Order of two Bloch levels at k = (0, 1, 0) in a face-centred orthorhombic lattice with space group F222

A particle in the infinite continuum has H = −∇² + V, with

V = 1.5 C₁ − 2.5 C₂ + 1.5 C₃
C₁ = cos 2x
C₂ = cos x cos y cos z
C₃ = sin x sin y sin z

The coordinates are the phases bᵢ·r of the conventional cell's reciprocal basis, so ∇² = ∂x² + 1.5∂y² + 2∂z², with energies in units of ħ²b₁²/2m. Reciprocal vectors G = (h, j, l) have integer entries that are all even or all odd, and |G|² = h² + 1.5j² + 2l².

At Bloch vector k = (0, 1, 0), sector A is even under (x, y, z) → (−x, −y, z) and (−x, y, −z). Sector B is even under (−x, y, −z), and odd under (−x, −y, z). Bound their lowest levels, E_A and E_B, and Δ = E_B − E_A.

Bounds are rounded outwards (lower ones down, upper ones up). Percentages, and bounds on Δ for this V, come from the printed numbers.

Term by term V ≥ −(1.5×1 + 2.5×1 + 1.5×1) = −5.5, and subdividing the cell proves V ≥ v = −3.01.

Sector A has symmetrized waves of kinetic energy 1.5, 3, 5.5, …, of which nine are needed.

function | kinetic energy t | mean square
f₁ = cos y | 1.5 | 1/2
f₂ = cos x cos z | 3 | 1/4
f₃ = cos 2x cos y | 5.5 | 1/4
f₄ = cos x cos 2y cos z | 9 | 1/8
f₅ = sin x sin 2y sin z | 9 | 1/8
f₆ = cos y cos 2z | 9.5 | 1/4
f₇ = cos 3x cos z | 11 | 1/4
f₈ = cos 2x cos y cos 2z | 13.5 | 1/8
f₉ = sin 2x sin y sin 2z | 13.5 | 1/8

C₁f₁ = f₃
C₂f₁ = (1/2) f₂ + (1/2) f₄
C₃f₁ = (1/2) f₅
Vf₁ = −1.25 f₂ + 1.5 f₃ − 1.25 f₄ + 0.75 f₅
C₁f₂ = (1/2) f₂ + (1/2) f₇
C₂f₂ = (1/4) f₁ + (1/4) f₃ + (1/4) f₆ + (1/4) f₈
C₃f₂ = (1/4) f₉
Vf₂ = −0.625 f₁ + 0.75 f₂ − 0.625 f₃ − 0.625 f₆ + 0.75 f₇ − 0.625 f₈ + 0.375 f₉

So f₁ has energy θ = 1.5, and squared couplings (after normalization) w₂ = 1.25²/2 = 0.78125, w₃ = 1.5²/2 = 1.125, w₄ = 1.25²/4 = 0.390625 and w₅ = 0.75²/4 = 0.140625. Orthogonal to f₁ and f₂, H ≥ t + v ≥ 5.5 − 3.01 = 2.49. So E = 0.67 is a lower bound if the Schur complement of H − E on f₁ and f₂ is nonnegative. Each other function lowers that by at most the product of its couplings over t + v − E, which leaves 1/2 × [[a, b], [b, c]], with
a = 0.83 − 1.125/1.82 − 0.53125/5.32 ≥ 0.112
c = 1.54 − 0.1953125/1.82 − 0.1953125/5.82 − 0.28125/7.32 − 0.1328125/9.82 ≥ 1.347
|b| = |−0.625 + 0.46875/1.82| ≤ 0.368
As a > 0 and ac ≥ b², E_A ≥ 0.67. From above, f₁ + u f₂ has energy (1.5 − 1.25 u + 1.875 u²)/(1 + 0.5 u²), and u = 0.49 gives E_A ≤ 1.20.

Sector B starts at t = 1.5, 3, 5.5, …, of which nine are needed.

function | t | mean square
g₁ = sin y | 1.5 | 1/2
g₂ = sin x sin z | 3 | 1/4
g₃ = cos 2x sin y | 5.5 | 1/4
g₄ = sin x cos 2y sin z | 9 | 1/8
g₅ = cos x sin 2y cos z | 9 | 1/8
g₆ = sin 3x sin z | 11 | 1/4
g₇ = sin 3x cos 2y sin z | 17 | 1/8
g₈ = cos 3x sin 2y cos z | 17 | 1/8
g₉ = cos 4x sin y | 17.5 | 1/4

C₁g₁ = g₃
C₂g₁ = (1/2) g₅
C₃g₁ = (1/2) g₂ − (1/2) g₄
Vg₁ = 0.75 g₂ + 1.5 g₃ − 0.75 g₄ − 1.25 g₅
C₁g₃ = (1/2) g₁ + (1/2) g₉
C₂g₃ = (1/4) g₅ + (1/4) g₈
C₃g₃ = −(1/4) g₂ + (1/4) g₄ + (1/4) g₆ − (1/4) g₇
Vg₃ = 0.75 g₁ − 0.375 g₂ + 0.375 g₄ − 0.625 g₅ + 0.375 g₆ − 0.375 g₇ − 0.625 g₈ + 0.75 g₉

Here θ = 1.5, and w₂ = 0.75²/2 = 0.28125, w₃ = 1.5²/2 = 1.125, w₄ = 0.75²/4 = 0.140625 and w₅ = 1.25²/4 = 0.390625. Keeping g₁ and g₃, with E = −0.28 below 3 − 3.01:
a = 1.78 − 0.28125/0.27 − 0.53125/6.27 ≥ 0.653
c = 2.89 − 0.0703125/0.27 − 0.1328125/6.27 − 0.0703125/8.27 − 0.1328125/14.27 − 0.28125/14.77 ≥ 2.571
|b| = |0.75 + 0.140625/0.27 − 0.125/6.27| ≤ 1.251
As a > 0 and ac ≥ b², E_B ≥ −0.28. From above, g₁ + u g₃ has energy (1.5 + 1.5 u + 2.75 u²)/(1 + 0.5 u²), and u = −0.35 gives E_B ≤ 1.24.

So far −1.48 ≤ Δ ≤ 0.57, which leaves the order open. Now let P project on a sector's n functions of least kinetic energy, listed above or not. Ritz's upper bound ignores the rest. Schur's lower bound keeps the couplings to them, but lowers V to −3.01 among them. Aronszajn's lowers W = V + 3.01 ≥ 0 to WP(PWP)⁻¹PW, and also bounds the second level, which Temple's inequality needs.

sector | n | Ritz (upper) | Schur | Aronszajn | Temple | (upper − best lower)/splitting | time
A | 1 | 1.50 | −0.52 | −0.23 | no bound | 1906% | 6 ms
A | 3 | 1.05 | 0.93 | 0.93 | 0.79 | 132% | 6 ms
A | 7 | 0.9758 | 0.9703 | 0.9705 | 0.9507 | 5.8% | 6 ms
A | 16 | 0.97164 | 0.97150 | 0.97150 | 0.97052 | 0.15% | 9 ms
A | 40 | 0.97152197 | 0.97152180 | 0.97152180 | 0.97151940 | 0.00019% | 10 ms
B | 1 | 1.50 | −0.24 | −0.11 | no bound | 1773% | 3 ms
B | 3 | 0.952 | 0.847 | 0.854 | 0.504 | 108% | 3 ms
B | 7 | 0.890 | 0.878 | 0.878 | 0.805 | 13% | 3 ms
B | 16 | 0.88089 | 0.88071 | 0.88071 | 0.87829 | 0.20% | 4 ms
B | 40 | 0.88073226 | 0.88073204 | 0.88073204 | 0.88072640 | 0.00024% | 6 ms

Hence −0.09078993 ≤ Δ ≤ −0.09078954, and B is lower. The table's percentages take the splitting as 0.090789735. Among all the levels at this k (uncertified), E_A is band 2 and E_B is band 1.

First-order perturbation theory gives Δ = 0, missing the splitting. Second order gives 1.5 − 0.78125/1.5 − 1.125/4 − 0.53125/7.5 ≈ 0.6271 for A, which is provably too low, by about 379% of |Δ|. For B it gives 1.5 − 0.28125/1.5 − 1.125/4 − 0.53125/7.5 ≈ 0.9604, which is provably too high, by about 88% of |Δ|.

With λV in place of V, the two unrounded second-order sums predict Δ ≈ 0.3333 λ².

λ | predicted | certified Δ
−1 | 0.333 | [0.585, 0.586]
0.25 | 0.0208 | [0.0114, 0.0115]
0.5 | 0.0833 | [0.0142, 0.0143]
1 | 0.333 | [−0.0908, −0.0907]
2 | 1.33 | [−0.580, −0.579]
4 | 5.33 | [−1.72, −1.71]

By continuity the two levels cross between λ = 0.5 and 1.